Ground-state energy of a 1:2:1 mixture of point ions with Z = 2, 3 and 20 in 3 dimensions

Classical point ions of the species P, Q and R, with charges Z = 2, 3 and 20, fill space in the proportions 1:2:1. The pair energy is Z_i Z_j/r. A rigid background of charge density −1 neutralizes them, so a formula unit takes the volume 28. Bound E₀, the infimum of the energy per formula unit PQ₂R over all periodic arrangements, with any cell.

Bounds are rounded outwards (lower ones down, upper ones up). Gaps and other differences come from the printed bounds.

Spread each charge over a ball of radius a. That can only lower the repulsions, and the smeared system's field energy is nonnegative. Undoing the self-energy and the change in the background's attraction leaves −3Z²/(5a) − 2πZa²/5 per particle (Onsager, Lieb and Narnhofer). With one radius for all, the best volume is ΣZ²/ΣZ = 422/28, so a = 1.532 and E₀ ≥ −247.9 (bounds use the unrounded a). It's better to let each cover just the background that it neutralizes, which gives −0.9Z²/a:
species | a | bound per particle | number
P | 0.78159 | −4.6060 | 1
Q | 0.89470 | −9.0534 | 2
R | 1.6839 | −213.7907 | 1
The sum is E₀ ≥ −236.504.

Neutral crystals can coexist as thick slabs, and their energies add. The table gives Ewald energies per particle. It has the pure crystals and the best compounds tried (overall or for this composition), whose free parameters are tuned within a range.
formula | structure type | if unmixed | change | value, at most
P | bcc | – | – | −4.58514
Q | bcc | – | – | −9.01236
R | bcc | – | – | −212.82366
PR | rock salt | −108.70440 | −0.30 | −109.00855
PR | NiAs (c/a = 1.63) | −108.70440 | −0.30 | −109.00493
QR | rock salt | −110.91801 | −0.17 | −111.08870
QR | NiAs (c/a = 1.64) | −110.91801 | −0.16 | −111.07406
P₂R | AlB₂ (c/a = 0.97) | −73.99798 | −0.12 | −74.11711
Q₂R | AlB₂ (c/a = 1) | −76.94946 | −0.22 | −77.17415
PQ₂R | Heusler | −58.85838 | 0.43 | −58.43318
P₆R | CaB₆ | −34.33350 | −0.10 | −34.43835
The lowest combination with the right composition is (1/3) Q + (5/6) Q₂R + (1/6) P₆R, with E ≤ −236.117. Here Q₂R is P6/mmm with a = 3.110 and c/a = 0.998, R at (0, 0, 0), Q at (1/3, 2/3, 1/2). Here P₆R is Pm-3m with a = 3.175, R at (0, 0, 0), P at (0.194, 1/2, 1/2). This state is 0.387 above the better smearing bound. Overlaps account (from unrounded values) for 3.0% (P–P), 0.7% (P–R), 1.1% (Q–Q), 8.9% (Q–R) and 11.5% (R–R), and field energy for the rest.

More generally, replace each pair energy by a smooth h_ij(r) that is no larger. If the matrix of Fourier transforms ĥ_ij(k) is positive semidefinite, the sum of h over all pairs and self-pairs is a sum of squares over k, so keeping k = 0 alone gives E₀ ≥ [Σ n_i n_j ∫(h_ij − v_ij)/28 − Σ n_i h_ii(0)]/2, where n = 1, 2, 1 and v_ij is the true pair energy. A semidefinite program takes h_ij as a Gaussian-smoothed pair energy plus a polynomial in r² times a Gaussian, and interval arithmetic verifies it. Its dual is the relaxed optimum, a set of neighbour shells (uncertified, and counted only above 0.02 neighbours) that no crystal need have. The uniform balls aren't among these functions, which is why a low degree can do worse. The table has the nearest shell of the pairs with R. Gaps are relative to the size of the upper bound.
method | R around P | R around Q | R around R | lower bound | gap | seconds (per Gaussian width)
one radius | – | – | – | −247.9 | 5.0% | –
own radii | – | – | – | −236.504 | 0.16% | –
degree 3 | 3.14 at 2.39 | 2.58 at 2.51 | 48.5 at 3.63 | −238.07 | 0.83% | 0.5
degree 7 | 4.95 at 2.30 | 5.74 at 2.40 | 8.18 at 3.18 | −236.354 | 0.10% | 0.7
degree 15 | 5.33 at 2.28 | 4.77 at 2.39 | 8.11 at 3.16 | −236.264 | 0.062% | 1.4
degree 25 | 5.39 at 2.28 | 4.81 at 2.39 | 7.99 at 3.15 | −236.257 | 0.059% | 3.8
So −236.257 ≤ E₀ ≤ −236.117. For comparison, Q has 8 Q around Q at 1.57; Q₂R has 3 Q around Q at 1.80, 6 R around Q at 2.37 and 8 R around R at 3.10–3.11; P₆R has 1 P around P at 1.23, 4 R around P at 2.33 and 6 R around R at 3.17.

Do the species mix? For one species with Z = 1 at density 1, the same method proves an energy ε of at least −1.44811 per particle. By scaling, a fully separated state, whatever its crystals, has E ≥ Σ n Z^(5/3) ε ≥ −236.066, and the pure crystals above give E ≤ −235.433. The combination above is lower, so mixing saves between 0.051 and 0.824 per formula unit.